Anticommuting sets for five Pauli strings on five qubits

Each site has a spin ½ with Pauli matrices X, Y, Z, and a string is a product of these. Enclose the lowest eigenvalue E₀ of
  (a) H = −3Z₂ − 3Y₂X₅ − X₃Y₄ − 3Y₃X₅ + X₁X₃X₅
  (b) H = 2Z₂ − 3Y₂X₅ − 2X₃Y₄ − Y₃X₅ + X₁X₃X₅
  (c) H = Z₂ − 2Y₂X₅ + 3X₃Y₄ − 2Y₃X₅ − X₁X₃X₅

Bounds are rounded outwards (lower ones down, upper ones up). Percentages come from the rounded numbers as printed.

(a) Giving each term its own lowest eigenvalue, E₀ ≥ −11. These terms anticommute:
  Z₂ with Y₂X₅
  X₃Y₄ with Y₃X₅
  Y₃X₅ with X₁X₃X₅
A sum Σ aP of mutually anticommuting strings squares to Σ a², so it is at least −√(Σ a²). Splitting the terms into such groups,
  −3Z₂ − 3Y₂X₅ ≥ −√(9 + 9) = −3√2
  X₁X₃X₅ − 3Y₃X₅ ≥ −√(1 + 9) = −√10
  −X₃Y₄ ≥ −1
and E₀ ≥ −1 − 3√2 − √10 ≥ −8.4050.

Putting a = ⟨P⟩ gives Σ⟨P⟩² ≤ 1 on any such set. These inequalities can be added with weights, even where the sets overlap. The weighted sets
  7 × {Z₂, Y₂X₅}
  3 × {X₃Y₄, Y₃X₅}
  3 × {Y₃X₅, X₁X₃X₅}
add up to 7⟨Z₂⟩² + 7⟨Y₂X₅⟩² + 3⟨X₃Y₄⟩² + 6⟨Y₃X₅⟩² + 3⟨X₁X₃X₅⟩² ≤ 13. By Cauchy–Schwarz, with each squared coupling divided by its coefficient in that sum,
  ⟨H⟩² ≤ 13·(9/7 + 9/7 + 1/3 + 9/6 + 1/3) = 2587/42,
so E₀ ≥ −7.8483.

For an upper bound, take these blocks side by side (unnormalized, with Z = 1 on ↑):
  |↑⟩ + |↓⟩ on site 1, with ⟨X₁⟩ = 1
  5|↑⟩ + 2i|↓⟩ on site 2, with ⟨Y₂⟩ = 20/29, ⟨Z₂⟩ = 21/29
  5|↑⟩ + (−3 + 4i)|↓⟩ on site 3, with ⟨X₃⟩ = −3/5, ⟨Y₃⟩ = 4/5
  |↑⟩ − i|↓⟩ on site 4, with ⟨Y₄⟩ = −1
  |↑⟩ + |↓⟩ on site 5, with ⟨X₅⟩ = 1
A term's mean is the product of its parts' means in the blocks. This gives ⟨H⟩ = −3·(21/29) − 3·(20/29) − (−3/5)·(−1) − 3·(4/5) − 3/5 = −1137/145 ≤ −7.8413.

Hence −7.8483 ≤ E₀ ≤ −7.8413, a gap of 0.089% of the trial energy's depth below the spectrum's mean (at 0). Numerically (uncertified) E₀ ≈ −7.84819, so the upper bound has 98% of the slack.

(b) Term by term, E₀ ≥ −9. Grouping the terms,
  2Z₂ − 3Y₂X₅ ≥ −√(4 + 9) = −√13
  −2X₃Y₄ − Y₃X₅ ≥ −√(4 + 1) = −√5
  X₁X₃X₅ ≥ −1
and E₀ ≥ −1 − √5 − √13 ≥ −6.8417.

The weighted sets
  7 × {Z₂, Y₂X₅}
  4 × {X₃Y₄, Y₃X₅}
  2 × {Y₃X₅, X₁X₃X₅}
add up to 7⟨Z₂⟩² + 7⟨Y₂X₅⟩² + 4⟨X₃Y₄⟩² + 6⟨Y₃X₅⟩² + 2⟨X₁X₃X₅⟩² ≤ 13. By Cauchy–Schwarz,
  ⟨H⟩² ≤ 13·(4/7 + 9/7 + 4/4 + 1/6 + 1/2) = 962/21,
so E₀ ≥ −6.7683.

For an upper bound, take these blocks side by side:
  |↑⟩ + |↓⟩ on site 1, with ⟨X₁⟩ = 1
  −i|↑⟩ + 2|↓⟩ on site 2, with ⟨Y₂⟩ = 4/5, ⟨Z₂⟩ = −3/5
  3|↑⟩ + (−3 + i)|↓⟩ on site 3, with ⟨X₃⟩ = −18/19, ⟨Y₃⟩ = 6/19
  |↑⟩ − i|↓⟩ on site 4, with ⟨Y₄⟩ = −1
  |↑⟩ + |↓⟩ on site 5, with ⟨X₅⟩ = 1
This gives ⟨H⟩ = 2·(−3/5) − 3·(4/5) − 2·(−18/19)·(−1) − 6/19 − 18/19 = −642/95 ≤ −6.7578.

Hence −6.7683 ≤ E₀ ≤ −6.7578, a gap of 0.16% of the trial energy's depth below the spectrum's mean (at 0). Numerically E₀ ≈ −6.7678, so the upper bound has 95% of the slack.

(c) Term by term, E₀ ≥ −9. Grouping the terms,
  Z₂ − 2Y₂X₅ ≥ −√(1 + 4) = −√5
  3X₃Y₄ − 2Y₃X₅ ≥ −√(9 + 4) = −√13
  −X₁X₃X₅ ≥ −1
and E₀ ≥ −1 − √5 − √13 ≥ −6.8417.

The weighted sets
  2 × {Z₂, Y₂X₅}
  3 × {X₃Y₄, Y₃X₅}
  1 × {Y₃X₅, X₁X₃X₅}
add up to 2⟨Z₂⟩² + 2⟨Y₂X₅⟩² + 3⟨X₃Y₄⟩² + 4⟨Y₃X₅⟩² + ⟨X₁X₃X₅⟩² ≤ 6. By Cauchy–Schwarz,
  ⟨H⟩² ≤ 6·(1/2 + 4/2 + 9/3 + 4/4 + 1) = 45,
so E₀ ≥ −3√5 ≥ −6.7083.

For an upper bound, start from the uniform mixture with X₃Y₄ = −1, Y₂X₅ = X₁X₃X₅ = 1. With c = cos θ and s = sin θ, U = exp(iθG/2) has U†PU = cP + i·sPG if P anticommutes with G. Apply U in turn for
  G = X₁Z₃, c₁ = 15/17, s₁ = −8/17
  G = X₂X₅, c₂ = 15/17, s₂ = 8/17
Only products of the fixed strings have nonzero means in the starting state, so ⟨Z₂⟩ = −s₂ = −8/17, ⟨Y₂X₅⟩ = c₂ = 15/17, ⟨X₃Y₄⟩ = −c₁ = −15/17, ⟨Y₃X₅⟩ = −s₁ = 8/17, ⟨X₁X₃X₅⟩ = c₁ = 15/17. This gives ⟨H⟩ = −8/17 − 2·(15/17) + 3·(−15/17) − 2·(8/17) − 15/17 = −114/17 ≤ −6.7058.

Hence −6.7083 ≤ E₀ ≤ −6.7058, a gap of 0.037% of the trial energy's depth below the spectrum's mean (at 0). Numerically E₀ ≈ −6.70820, so the upper bound has all of the slack, but for rounding.